Entropy of a three-state model with exclusions on the square lattice

Each site of the infinite square lattice is in one of the states a, b, c. Nearest neighbours may not form the pairs ac, bb or cc, in either order. All allowed configurations have weight 1. Bound κ = lim Z^(1/N), where Z sums these weights on a rectangle of N sites with free boundaries. The entropy per site is ln κ.

Bounds are rounded outwards (lower ones down, upper ones up), and the gaps between them come from the printed numbers.

Let λₙ and μₙ be the growth factors of Z per row on an open strip and on a cylinder, with rows of n sites. Building Z column by column instead uses a matrix S that is symmetric, because the weights are mirror symmetric. Rayleigh's principle for S, with half of a strip as trial vector, gives κ^(n−m) ≥ λₙ/λₘ for odd m < n, and tr Sⁿ gives κⁿ ≤ μₙ for even n (Calkin–Wilf).

Each growth factor is the top eigenvalue of a transfer matrix T. Rows equivalent under spatial symmetry form one class. Entry (i, j) sums the weights of all rows of class j that can follow one of class i. Rows that are forbidden, or that nothing can follow, are left out.

Strip of 1, on a, b, c: T = [1 1 0; 1 0 1; 0 1 0] has the characteristic factor x³ − x² − 2x + 1, so λ₁ ≈ 1.8019.
Strip of 2, on aa, ab, bc: T = [1 2 0; 1 1 1; 0 1 1] has the characteristic factor x² − 2x − 2, so λ₂ = 1 + √3 ≈ 2.7321. Closing it changes nothing, so μ₂ = λ₂.
Strip of 3, on aaa, aab, aba, abc, bab, bcb, cbc: T = [1 2 1 0 1 0 0; 1 1 1 1 0 0 0; 1 2 0 0 1 1 0; 0 1 0 0 1 1 0; 1 0 1 2 0 0 1; 0 0 1 2 0 0 1; 0 0 0 0 1 1 0] maps (33, 25, 30, 16, 25, 17, 10) to (138, 104, 125, 67, 105, 72, 42), so 104/25 ≤ λ₃ ≤ 72/17. Numerically, λ₃ ≈ 4.1800.
Cylinder of 3, on aaa, aab: T = [1 3; 1 2], so μ₃ = (3 + √13)/2 ≈ 3.3028.
Strip of 4, on aaaa, aaab, aaba, aabc, abab, abcb, baab, babc, bcbc: T = [1 2 2 0 2 0 1 0 0; 1 1 2 1 1 0 0 1 0; 1 2 1 0 1 1 1 0 0; 0 1 0 0 1 1 1 0 0; 1 1 1 1 1 1 0 1 1; 0 0 1 1 1 1 0 1 1; 1 0 2 2 0 0 0 0 0; 0 1 0 0 1 1 0 1 1; 0 0 0 0 1 1 0 1 1] maps (57, 46, 47, 24, 46, 30, 31, 26, 19) to (366, 293, 303, 153, 295, 192, 199, 167, 121), so 121/19 ≤ λ₄ ≤ 303/47. Numerically, λ₄ ≈ 6.4091.
Cylinder of 4, on aaaa, aaab, abab, abcb, bcbc: T = [1 4 2 0 0; 1 3 1 1 0; 1 2 1 2 1; 0 1 1 2 1; 0 0 1 2 1] maps (58, 47, 48, 30, 22) to (342, 277, 282, 177, 130), so 282/48 ≤ μ₄ ≤ 130/22. Numerically, μ₄ ≈ 5.8919.
Cylinder of 6, on aaaaaa, aaaaab, aaabab, aaabcb, aabaab, ababab, ababcb, abcbcb, bcbcbc: T = [1 6 6 0 3 2 0 0 0; 1 5 4 1 2 1 1 0 0; 1 4 3 2 1 1 2 1 0; 0 1 2 2 1 1 2 1 0; 1 4 2 2 2 0 0 0 0; 1 3 3 3 0 1 3 3 1; 0 1 2 2 0 1 3 3 1; 0 0 1 1 0 1 3 3 1; 0 0 0 0 0 1 3 3 1] maps (12, 10, 9, 5, 7, 9, 6, 4, 3) to (165, 132, 121, 70, 94, 126, 80, 56, 42), so 132/10 ≤ μ₆ ≤ 42/3. Numerically, μ₆ ≈ 13.506.

Each eigenvalue lies between a Rayleigh quotient and the largest ratio (Tv)ᵢ/vᵢ of a positive vector (Collatz–Wielandt), and what follows uses those enclosures unrounded, or the exact values. The table takes the best m, and gives the least gap so far in ln κ over the entropy, Δ ≈ 0.429 per site.
n | m | κ ≥ | κ ≤ | gap/Δ | time
2 | 1 | 1.5161 | 1.6529 | 20% | <0.01 s
3 | 1 | 1.5230 | – | 19% | <0.01 s
4 | 3 | 1.5332 | 1.5580 | 3.7% | <0.01 s
5 | 3 | 1.5339 | – | 3.6% | <0.01 s
6 | 5 | 1.5351 | 1.5433 | 1.2% | 0.01 s
7 | 5 | 1.5352 | – | 1.2% | <0.01 s
8 | 7 | 1.5355 | 1.5389 | 0.52% | 0.07 s
9 | 7 | 1.5355 | – | 0.52% | 0.07 s
10 | 9 | 1.5356 | 1.5372 | 0.24% | 0.9 s
11 | 9 | 1.5356 | – | 0.24% | 0.8 s
12 | 11 | 1.53565 | 1.53646 | 0.12% | 9 s

Parity matters here: μ₃^(1/3) = 1.489 is below κ. The trial vector may also weight the states a, b, c along each side of the strip: (6, 5, 4) lifts √(λ₃/λ₁) from 1.5230 to 1.5341, and (3, 3, 2) lifts √(λ₅/λ₃) from 1.53395 to 1.53547.

Altogether 0.42895 ≤ ln κ ≤ 0.42949. With activities exp(∓0.1) for state a, μ₁₂ gives κ ≤ 1.44710 and κ ≤ 1.64759. By convexity, with κ ≥ 1.53565, its share ρ of the sites obeys 0.59 ≤ ρ ≤ 0.71.